Barta's bound for the XXZ model on a 14-site fragment of the square lattice

For 14 spins 1/2, H = Σ (SᵢˣSⱼˣ + SᵢʸSⱼʸ + 0.5 SᵢᶻSⱼᶻ) over 17 bonds: 1–2, 1–4, 2–5, 3–4, 3–8, 4–5, 4–9, 6–7, 6–11, 7–8, 7–12, 8–9, 10–11, 10–13, 11–12, 11–14, 13–14. Bound the lowest energy E with total Sᶻ = 0, and the step from E to the lowest energy with Sᶻ = 1.

Bounds are rounded outwards (lower ones down, upper ones up) unless marked “about”, and the stars' minima are rounded down. Errors and the step's range come from the printed bounds.

Rotating the sublattice {1,3,5,7,9,11,13} by π about z (Marshall) makes every exchange element −1/2, so E ≥ min Hψ/ψ for any ψ > 0 on the 3432 configurations with 7 spins down. If a counts antiparallel bonds, ψ = 1 has Hψ/ψ = 2.125 − 0.75a. As a is at most 17 and averages 17×2×7×7/(14×13) = 119/13, −10.625 ≤ E ≤ −4.740.

Take ψ = tᵃ with t = 1.25. Exchanging an antiparallel bond's spins adds −½t^(the change in a) to the diagonal energy. The worst configuration at each a:
a | configurations | down spins of the worst | Hψ/ψ
17 | 2 | {1,3,5,7,9,11,13} | −2.125 − ½(4t⁻² + 4t⁻³ + 9t⁻⁴) ≥ −6.273
15 | 12 | {2,3,4,7,9,11,13} | −1.625 − ½(2 + 2t⁻¹ + 4t⁻² + 2t⁻³ + 5t⁻⁴) ≥ −6.241
14 | 28 | {1,4,5,7,8,11,13} | −1.375 − ½(4 + 4t⁻¹ + 2t⁻² + 4t⁻⁴) ≥ −6.435
13 | 160 | {1,3,5,6,8,11,13} | −1.125 − ½(2t + 3 + 8t⁻²) ≥ −6.435
12 | 136 | {2,3,4,6,9,12,13} | −0.875 − ½(2t + 6 + 2t⁻¹ + 2t⁻²) ≥ −6.565
11 | 520 | {1,3,5,6,8,10,11} | −0.625 − ½(3t² + 2t + 2 + 4t⁻²) ≥ −6.499
10 | 488 | {2,3,4,6,9,10,11} | −0.375 − ½(t³ + 3t² + 2t + 2 + 2t⁻²) ≥ −6.586
9 | 852 | {1,2,3,6,8,10,11} | −0.125 − ½(6t² + 2t + 1) ≥ −6.563
8 | 680 | {1,3,4,6,9,10,11} | 0.125 − ½(t⁴ + t³ + 4t² + 2t) ≥ −6.448
7 | 228 | {1,3,4,8,9,10,11} | 0.375 − ½(2t⁴ + 2t² + 3) ≥ −5.129
6 | 212 | {1,2,4,5,6,10,11} | 0.625 − ½(t³ + 5t²) ≥ −4.258
5 | 72 | {1,2,6,7,10,11,12} | 0.875 − ½(3t⁴ + 2t²) ≥ −4.350
4 | 40 | {1,3,4,6,7,8,9} | 1.125 − ½(2t⁴ + t³ + t²) ≥ −3.075
1 | 2 | {1…5,8,9} | 1.875 − ½(t⁴) ≥ 0.654
So E ≥ −6.586. Raising t worsens the row a = 10, and lowering it a = 12. Numerically, those values of a hold 12% and 14% of the true state's weight.

For comparison, a star of d bonds with Sᶻ = m has its lowest level at −Δ/4 − ½√((d+1)²/4 + (Δ² − 1)m²) if |m| ≤ (d − 1)/2, where Δ = 0.5 is the zz coupling. Its polarized states, at Δd/4, lie higher. H is the sum of the stars of 2, 3 and 4 bonds around {1,3,5,7,9,11,13}, with the minima −0.125 − ½√(1.5² − 0.75×0.5²), −0.125 − 4/4 and −0.125 − ½√(2.5² − 0.75×0.5²), so E ≥ −5×0.844 − 1.125 − 1.357 = −6.702.

The eigenvector certifies −5.92456 ≤ E ≤ −5.92455. Barta's and Rayleigh's bounds, each optimized, with parameters counted after symmetry and errors relative to that upper end:
  tᵃ (1 parameter): −6.568 (11%) and −5.663 (4.4%)
  a factor per bond (5 parameters): −6.459 (9.0%) and −5.725 (3.4%)
  + pairs at distance 2 (11 parameters, 0.1 s): −6.070 (2.5%) and −5.894 (0.52%)
  + all pairs (22 parameters, 0.2 s): −6.015 (1.5%) and −5.9146 (0.17%)
Rayleigh's best t is about 1.345, and at its unrounded value Barta's bound is about −7.7.

With 6 spins down, such functions give [−5.966, −5.8586]. So by them alone the step lies between −5.966 + 5.9146 = −0.0514 and −5.8586 + 6.015 = 0.1564, which doesn't even show its sign. That sector's eigenvector certifies [−5.86095, −5.86094], and the two eigenvectors narrow the difference to [0.0636, 0.06362].